A strict-correlation bound on the ground state of three electrons hopping on 10 sites of a triangular lattice

A finite lattice model has three spin-polarized electrons, at most one per site. Along two unit vectors at 60°, the sites are A (5,0), B (6,0), C (1,1), D (2,1), E (3,1), F (4,1), G (1,2), H (2,2), J (4,2), K (0,3):

         A B
  C D E F
   G H   J
  K

The softened Coulomb pair energy 180/(r + 1) is rounded to w = 90, 66, 60, 49, 45, 40, 39, 34, 32, 29 at squared distances r² = 1, 3, 4, 7, 9, 12, 13, 19, 21, 27. A trap 9r² around E gives the rounded site energies v = A 27, B 63, C 36, D 9, E 0, F 9, G 27, H 9, J 27, K 63. With n_i counting the particles on site i, the Hamiltonian is Ĥ = T + Σ v_i n_i + W, where W is the total repulsion and T hops with amplitude −t = −5 along the bonds AB, AF, CD, CG, DE, DG, DH, EF, EH, FJ, GH, GK. E₀ is its lowest eigenvalue.

Bounds are rounded outwards (lower ones down, upper ones up). Gaps come from the printed numbers.

The pair energies are
   B  C  D  E  F  G  H  J  K
A 90 39 49 66 90 40 49 66 34
B    32 39 49 66 34 40 60 29
C       90 60 45 90 66 39 66
D          90 60 90 90 49 60
E             90 66 90 66 49
F                49 66 90 40
G                   90 45 90
H                      60 66
J                         39

Upper bounds. Without hopping, a best configuration (list of occupied sites) is ACH, with repulsion 39 + 49 + 66 = 154 and site energy 72, so E₀ ≤ 226. A trial vector from diagonalizing 120 states gives E₀ ≤ 209.15, with ⟨n⟩ = A 0.76, B 0.07, C 0.47, D 0.15, E 0.62, F 0.18, G 0.39, H 0.28, J 0.06, K 0.03 (rounding makes them total 3.01). Gaps are relative to the 16.85 that hopping gains.

Lower bounds. For any potential u, Ĥ = (T + Σ (v_i + u_i) n_i) + (W − Σ u_i n_i). The first part describes free fermions, and is at least the sum of its lowest filled levels, which are rounded down here. The second is classical, and is at least its minimum over the 120 configurations.
1. Take u = 0. The filled levels sum to −7.16 + 4.31 + 10.30 = 7.45. The classical minimum is 127, at BCK (tied with BEK). So E₀ ≥ 134.45 (gap 443%).
2. Take u = −v, which leaves bare hopping. The filled levels sum to −15.34 − 9.03 − 4.56 = −28.93. The classical minimum is 154 + 72 = 226, at ACH (tied with AEG). So E₀ ≥ 197.07 (gap 72%).
3. Take the mean field of the trial occupations, Σ_{j≠i} w_ij ⟨n_j⟩, rounded and shifted: u = (0, 37, 26, 91, 45, 80, 46, 70, 50, 38). The filled levels sum to 26.25 + 43.10 + 58.68 = 128.03. The classical minimum is 160 − 209 = −49, at DFK. So E₀ ≥ 79.03 (gap 772%).
4. Maximize over u, which is Kohn–Sham theory with the strictly correlated functional, and round: u = (27, 4, 20, 50, 57, 50, 28, 47, 27, 0). The filled levels sum to 41.49 + 47.70 + 52.59 = 141.78. The classical minimum is 154 − 94 = 60, at ACH (tied with ADJ, AEG, BCE, BEG, CFH and DFK). So E₀ ≥ 201.78 (gap 44%).

Before u is rounded, mixtures of the free ground states and of the classical minima share one density, A 0.61, B 0.06, C 0.32, D 0.24, E 0.43, F 0.33, G 0.43, H 0.32, J 0.20, K 0.04 (uncertified; rounding makes them total 2.98). The determinant of the filled levels is itself a trial state, with energy at most 213.2. The gap of 7.37 has two sources: the trial vector lies 2.69 above step 4's sum of levels and 4.68 above its classical minimum. Eight of the vector's likeliest configurations are
configuration | repulsion W | Σu | W − Σu above its minimum | probability
AEG | 66 + 40 + 66 = 172 | 112 | 0 | 0.230
ACE | 39 + 66 + 60 = 165 | 104 | 1 | 0.177
ACH | 39 + 49 + 66 = 154 | 94 | 0 | 0.129
ADE | 49 + 66 + 90 = 205 | 134 | 11 | 0.047
CFH | 45 + 66 + 66 = 177 | 117 | 0 | 0.043
AGH | 40 + 49 + 90 = 179 | 102 | 17 | 0.038
CEF | 60 + 45 + 90 = 195 | 127 | 8 | 0.030
EFG | 90 + 66 + 49 = 205 | 135 | 10 | 0.027

Changing the hopping, with u optimized anew and each gap relative to that hopping's gain:
t | E₀ ≥, with u = 0 | E₀ ≥, best u | E₀ ≤ | gap
2 | 142.0 | 217.59 | 221.81 | 101%
5 | 134.4 | 201.78 | 209.15 | 44%
20 | 66.0 | 117.09 | 127.36 | 10%
50 | −99.0 | −55.39 | −44.52 | 4.0%
200 | −959.9 | −921.96 | −910.94 | 0.97%